Ising model on the lattice of corner-sharing octahedra, with J₁, J₂, J₂′, J₃ and J₄′

The infinite lattice of corner-sharing octahedra consists of the integer points (x, y, z) with exactly one odd coordinate, with metric R² = x² + y² + z². Each site has a spin σ = ±1, and H = Σ J σᵢσⱼ, counting each pair once, with couplings labelled by symmetry class.

class | R² | example | pairs per site
1 | 2 | (1,0,0) to (0,1,0) | 4
2 | 4 | (0,1,0) to (2,1,0), ends share 2 class-1 neighbours | 2
2′ | 4 | (−1,0,0) to (1,0,0), ends share 4 class-1 neighbours | 1
3 | 6 | (2,1,0) to (0,0,1) | 8
4′ | 8 | (0,0,1) to (2,2,1), no site at its midpoint | 2

Bound the ground-state energy per site, E₀, for (J₁, J₂, J₂′, J₃, J₄′) = (6, −1, 4, −2, −3), (5, 2, −2, −1, −1), (5, 2, 1, −2, −1), (−8, 1, 5, 2, −3) and (4, 2, 3, 3, 2).

With spatial averages C = ⟨σᵢσⱼ⟩, the energy per site is E = 4J₁C₁ + 2J₂C₂ + J₂′C₂′ + 8J₃C₃ + 2J₄′C₄′. An inequality that holds in every state of a small cluster can be averaged over all the cluster's symmetry images. That makes it a linear constraint on these moments in any configuration, periodic or not. Below, a, b, c, … are the values on a cluster's sites, in order, and brackets give the classes of their pairs. Each step adds a constraint that the last optimum violates, and minimizes E again. The steps were picked from a wider search, with the final certificate known.

For (6, −1, 4, −2, −3), E = 24C₁ − 2C₂ + 4C₂′ − 16C₃ − 6C₄′. Term by term, E ≥ −52 at the moments (C₁, C₂, C₂′, C₃, C₄′) = (−1, 1, −1, 1, 1).
On the equilateral triangle a (1,0,0), b (0,1,0), c (0,0,1) [all pairs in class 1], ⟨(a+b+c)²⟩ = 3 + 6C₁ ≥ 1, as the sum is odd, so L₁ = 1 + 3C₁ ≥ 0. It was −2 at the last optimum; now linear programming gives E ≥ −36 at (−1/3, 1, −1, 1, 1).
On the triangle a (−1,0,0), b (1,0,0), c (0,2,1) [ab in class 2′; ac, bc in 3], (a+b−c)² ≥ 1 gives L₂ = 1 + C₂′ − 2C₃ ≥ 0. It was −2; now E ≥ −28 at (−1/3, 1, 1, 1, 1).
On (1,0,0), (0,0,1), (2,2,1) [ab in 1; ac in 3; bc in 4′], (a+b−c)² ≥ 1 gives L₃ = 1 + C₁ − C₃ − C₄′ ≥ 0. It was −4/3; now E ≥ −20 at (−1/3, 1, 1, 1, −1/3).
On (0,1,0), (2,1,0), (0,0,1) [ac in 1; ab in 2; bc in 3], (a−b+c)² ≥ 1 gives L₄ = 1 + C₁ − C₂ − C₃ ≥ 0. It was −4/3; now E ≥ −52/3 at (−1/3, 2/3, −1, 0, 2/3).
On a (1,0,0), b (0,1,0), c (0,0,1), d (2,2,1), e (2,1,2) [ab, ac, bc, de in 1; ad, ae, bd, ce in 3; be, cd in 4′], ⟨(a+b+c−d−e)²⟩ = 5 + 8C₁ − 8C₃ − 4C₄′ ≥ 1, so L₅ = 1 + 2C₁ − 2C₃ − C₄′ ≥ 0. It was −1/3; now E ≥ −46/3 at (−1/3, 2/3, −1, 0, 1/3).
On a (0,−1,0), b (−1,0,0), c (1,0,0), d (0,1,0), e (0,0,1) [ab, ac, ae, bd, be, cd, ce, de in 1; ad, bc in 2′], ⟨(a+b+c+d+e)²⟩ = 5 + 16C₁ + 4C₂′ ≥ 1, so L₆ = 1 + 4C₁ + C₂′ ≥ 0. It was −4/3; now E ≥ −12 at (0, 1, −1, 0, 1).
The certificate is E + 12 = (4/3)L₂ + (4/3)L₄ + 6L₅ + (8/3)L₆ + (2/3)(1 − C₂), in which no term is negative. From above, a search of periodic cells suggests σ = −1 only at (1,0,0), (0,1,0), (2,1,0), (1,2,0), (0,0,1), (2,0,1), (0,2,1), (2,2,1), (1,0,2), (0,1,2), (2,1,2), (1,2,2), with periods (4,0,0), (0,4,0), (0,0,4) (24-site cell). Per cell 48 of 96, 0 of 48, 24 of 24, 96 of 192 and 0 of 48 pairs are antiparallel, which matches the optimum, so E₀ = −12.
Relative to the ordering energy (a uniformly random configuration’s energy minus this one’s), 12, the gap went 333%, 200%, 133%, 67%, 44%, 28%, 0, and dropping one constraint reopens it to 17% (L₂), 11% (L₄), 44% (L₅) or 28% (L₆). For general couplings the multipliers are (2J₂′ − 2J₁ − 4J₃)/3 on L₂, (4J₁ − 4J₂′ − 16J₃ + 12J₄′)/3 on L₄, −2J₄′ on L₅, (2J₁ + J₂′ + 4J₃)/3 on L₆ and (4J₂′ + 16J₃ − 4J₁ − 6J₂ − 12J₄′)/3 on (1 − C₂). Varying J₂′ alone, the proof holds for 7/2 ≤ J₂′ ≤ 5.

For (5, 2, −2, −1, −1), E = 20C₁ + 4C₂ − 2C₂′ − 8C₃ − 2C₄′. With L₁ to L₆, E ≥ −16 at (−1/3, −1, 1, 2/3, −1).
On (1,2,0), (0,0,1), (2,0,1) [bc in 2; ab, ac in 3], (b+c−a)² ≥ 1 gives L₇ = 1 + C₂ − 2C₃ ≥ 0. It was −4/3; now E ≥ −40/3 at (−1/3, −1, 1, 0, 1/3).
On (1,0,0), (0,1,0), (2,1,0) [ab, ac in 1; bc in 2], (a+b+c)² ≥ 1 gives L₈ = 1 + 2C₁ + C₂ ≥ 0. It was −2/3; now E ≥ −12 at (−1/3, −1/3, 1, 1/3, −1/3).
The certificate is E + 12 = 4L₁ + 2L₅ + 2L₇ + 2L₈ + 2(1 − C₂′). Take σ = −1 only at (0,1,0), (1,2,0), (0,3,0), (0,0,1), (1,2,2), (0,0,3), with periods (2,0,2), (2,0,−2), (0,4,0) (12-site cell). Per cell 32 of 48, 16 of 24, 0 of 12, 32 of 96 and 16 of 24 pairs are antiparallel, which matches the optimum, so E₀ = −12.
Relative to the ordering energy, 12, the gap went 33%, 11%, 0, and dropping one constraint reopens it to 17% (L₁), 11% (L₅), 11% (L₇) or 11% (L₈). For general couplings the multipliers are (4J₁ − 4J₂ − 8J₃ + 8J₄′)/3 on L₁, −2J₄′ on L₅, 2J₄′ − 4J₃ on L₇, 2J₂ + 4J₃ − 2J₄′ on L₈ and −J₂′ on (1 − C₂′). Varying J₃ alone, the proof holds for −3/2 ≤ J₃ ≤ −1/2.

For (5, 2, 1, −2, −1), E = 20C₁ + 4C₂ + C₂′ − 16C₃ − 2C₄′. With L₁ to L₈, E ≥ −119/9 at (−1/3, 1/9, 1/3, 5/9, −7/9).
On (2,1,0), (1,2,0), (0,0,1) [ab in 1; ac, bc in 3], (a+b−c)² ≥ 1 gives L₉ = 1 + C₁ − 2C₃ ≥ 0. It was −4/9; now E ≥ −37/3 at (−1/3, −1/3, 1/3, 1/3, −1/3).
The certificate is E + 37/3 = (10/3)L₁ + 2L₅ + L₆ + 4L₇ + 2L₉. Take σ = −1 only at (0,1,0), (1,2,0), (0,0,1), (1,2,2), (0,3,2), (0,0,3), with periods (2,0,2), (2,0,−2), (0,4,0) (12-site cell). Per cell 32 of 48, 16 of 24, 4 of 12, 32 of 96 and 16 of 24 pairs are antiparallel, which matches the optimum, so E₀ = −37/3.
Relative to the ordering energy, 37/3, the gap went 7.2%, 0, and dropping one constraint reopens it to 11% (L₅), 5.4% (L₆), 2.2% (L₇) or 7.2% (L₉). Dropping just L₁ costs nothing. The simpler choice of σ = −1 only where 2x + z ≡ 0, 1 mod 4 (6-site cell) has moments (−1/3, 1/3, 1/3, 1/3, −1/3), so the certificate's nonzero term is L₇ = 2/3, and it lies 4·(2/3) = 8/3 above the lower bound.

For (−8, 1, 5, 2, −3), E = −32C₁ + 2C₂ + 5C₂′ + 16C₃ − 6C₄′. With L₁ to L₉, E ≥ −61 at (1, −1, −1, −1, 1).
On (1,0,0), (2,1,0), (0,0,1) [ab, ac in 1; bc in 3], (b+c−a)² ≥ 1 gives L₁₀ = 1 − 2C₁ + C₃ ≥ 0. It was −2; now E ≥ −29 at (1/2, −1, −1, 0, 1).
On (−1,0,0), (1,0,0), (0,1,0) [ac, bc in 1; ab in 2′], (a+b−c)² ≥ 1 gives L₁₁ = 1 − 2C₁ + C₂′ ≥ 0. It was −1, but (0, −1, −1, −1, 1) still reaches −29.
On the sites of L₃, (a−b+c)² ≥ 1 gives L₁₂ = 1 − C₁ + C₃ − C₄′ ≥ 0. It was −1; now E ≥ −23 at (0, −1, −1, −1, 0).
On (1,2,0), (0,0,1), (2,1,2) [all pairs in class 3], (a+b+c)² ≥ 1 gives L₁₃ = 1 + 3C₃ ≥ 0. It was −2; now E ≥ −65/3 at (1/3, −1, −1/3, −1/3, 1/3).
On the sites of L₈, (b+c−a)² ≥ 1 gives L₁₄ = 1 − 2C₁ + C₂ ≥ 0. It was −2/3; now E ≥ −61/3 at (1/3, −1/3, −1/3, −1/3, 1/3).
On a (2,0,−1), b (0,−1,0), c (1,0,0), d (0,1,0), e (2,0,1) [ac, bc, cd, ce in 1; ae, bd in 2′; ab, ad, be, de in 3], ⟨(a+b−c+d+e)²⟩ = 5 − 8C₁ + 4C₂′ + 8C₃ ≥ 1, so L₁₅ = 1 − 2C₁ + C₂′ + 2C₃ ≥ 0. It was −2/3; now E ≥ −19 at (1/2, 0, 0, 0, 1/2).
On the regular hexagon a (0,1,0), b (1,2,0), c (0,0,1), d (2,2,1), e (1,0,2), f (2,1,2) [ab, ac, bd, ce, df, ef in 1; ad, ae, bc, bf, cf, de in 3; af, be, cd in 4′], ⟨(b+c+f−a−d−e)²⟩ = 6 − 12C₁ + 12C₃ − 6C₄′, so L₁₆ = 1 − 2C₁ + 2C₃ − C₄′ ≥ 0. It was −1/2; now E ≥ −16 at (1/2, 0, 0, 0, 0).
The certificate is E + 16 = 3L₁₀ + (9/2)L₁₁ + 2L₁₄ + (1/2)L₁₅ + 6L₁₆. Take σ = −1 only where x + y − z ≡ 1, 3 mod 8 (12-site cell). Per cell 12 of 48, 12 of 24, 6 of 12, 48 of 96 and 12 of 24 pairs are antiparallel, which matches the optimum, so E₀ = −16.
Relative to the ordering energy, 16, the gap went 281%, 81%, 81%, 44%, 35%, 27%, 19%, 0, and dropping one constraint reopens it to 19% (L₁₀), 19% (L₁₁), 13% (L₁₄), 2.1% (L₁₅) or 19% (L₁₆). As C₁ = 1/2 − (1/2)L₁₀ − (1/4)L₁₁ + (1/4)L₁₅, any configuration within ε of E₀ has 1/2 − (1/6)ε ≤ C₁ ≤ 1/2 + (1/2)ε.

For (4, 2, 3, 3, 2), E = 16C₁ + 4C₂ + 3C₂′ + 24C₃ + 4C₄′. With L₁ to L₁₆, E ≥ −167/9 at (−1/9, −7/9, −5/9, −1/3, −1).
On the sites of L₁₅, ⟨(a+b+c+d+e)²⟩ = 5 + 8C₁ + 4C₂′ + 8C₃ ≥ 1, so L₁₇ = 1 + 2C₁ + C₂′ + 2C₃ ≥ 0. It was −4/9; now E ≥ −53/3 at (−1/3, −1/3, 1/3, −1/3, −1).
On a (1,0,0), b (0,1,0), c (1,2,0), d (0,0,1), e (2,0,1), f (2,2,1), g (0,1,2), k (2,1,2), l (1,2,2) [ab, ad, ae, bc, bd, cf, dg, ek, fk, fl, gl, kl in 1; ac, bg, cl, de, ef, gk in 2; af, ag, ak, be, bf, bl, cd, ce, cg, ck, dk, dl, eg, el, fg in 3; al, bk, df in 4′], ⟨(a+b+c+d+e+f+g+k+l)²⟩ = 9 + 24C₁ + 12C₂ + 30C₃ + 6C₄′ ≥ 1, so L₁₈ = 4 + 12C₁ + 6C₂ + 15C₃ + 3C₄′ ≥ 0. It was −10; now E ≥ −32/3 at (−1/6, 1, 0, −1/3, −1).
On a (1,0,−2), b (0,0,−1), c (2,0,−1), d (1,−2,0), e (0,−1,0), f (2,−1,0), g (1,0,0), k (0,1,0), l (2,1,0), m (1,2,0), o (0,0,1), p (2,0,1), r (0,2,1), s (2,2,1), t (1,0,2), u (0,1,2), v (2,1,2), w (1,2,2), add these lines, whose means follow the arrows:
  2(ab + ac + de + df + km + ko + lm + lp + ot + pt + ru + rw + sv + sw + uw + vw) + bk + cl + eo + fp + gk + gl + go + gp − (bg + cg + eg + fg) → 36C₁
  −2(gm + gt) − 4(ag + dg) → −12C₂
  2(bo + cp + ek + fl) → 8C₂′
  3(gr + gs + gu + gv) + 2(ae + af + ak + al + bd + bf + cd + ce + do + dp + ks + kw + lr + lw + ov + ow + pu + pw) + bl + bm + ck + cm + ep + et + fo + ft + kp + kt + lo + lt + mo + mp + mu + mv + rt + rv + st + su → 68C₃
  4(am + dt + gw) + 3(kv + lu + os + pr) + 2mt → 26C₄′
  bt + ct + em + fm − (bu + cv + er + fs) → 0, in a further class 5, with R² = 10
  bv + bw + cu + cw + es + ew + fr + fw − 2(ar + as + du + dv) → 0, in a further class 7, with R² = 14
Over 2¹⁸ states the least sum is −34, so L₁₉ = 17 + 18C₁ − 6C₂ + 4C₂′ + 34C₃ + 13C₄′ ≥ 0. It was −49/3; now E ≥ −35/4 at (0, 13/48, −1/3, −1/3, −5/24).
On a cluster of 18 sites, optimized weights (not listed), checked on all 2¹⁸ states, give L₂₀ = 98 + 141C₁ + 30C₂ + 60C₂′ + 270C₃ + 33C₄′ ≥ 0. It was −43/4; now E ≥ −733/85 at (−43/255, 251/510, 1/255, −1/3, 2/85).
The certificate is E + 733/85 = (431/510)L₁₃ + (157/85)L₁₇ + (367/510)L₁₈ + (19/170)L₁₉ + (1/85)L₂₀. Take σ = −1 only at (0,1,0), (0,0,1), (0,1,2), with periods (2,0,0), (0,2,2), (0,2,−2) (6-site cell). Per cell 16 of 24, 2 of 12, 2 of 6, 32 of 48 and 4 of 12 pairs are antiparallel, and the moments are (−1/3, 2/3, 1/3, −1/3, 1/3), so −733/85 ≤ E₀ ≤ −25/3. The gap, (19/170)·(4/3) + (1/85)·12 = 74/255, comes from L₁₉ = 4/3 and L₂₀ = 12. The search did not close it.
Relative to the ordering energy, 25/3, the gap went 123%, 112%, 28%, 5.0%, 3.5%, and dropping one constraint widens it to 8.1% (L₁₃), 6.1% (L₁₇), 62% (L₁₈), 18% (L₁₉) or 5.0% (L₂₀). The simpler choice of σ = +1 only where z ≡ 1 mod 2 (3-site cell) has moments (−1/3, 1, 1, −1/3, 1), so the certificate's nonzero terms are L₁₇ = 2/3, L₁₈ = 4, L₁₉ = 32/3 and L₂₀ = 84, and it lies (157/85)·(2/3) + (367/510)·4 + (19/170)·(32/3) + (1/85)·84 = 1604/255 above the lower bound.

The searches whose results were kept took 3 s.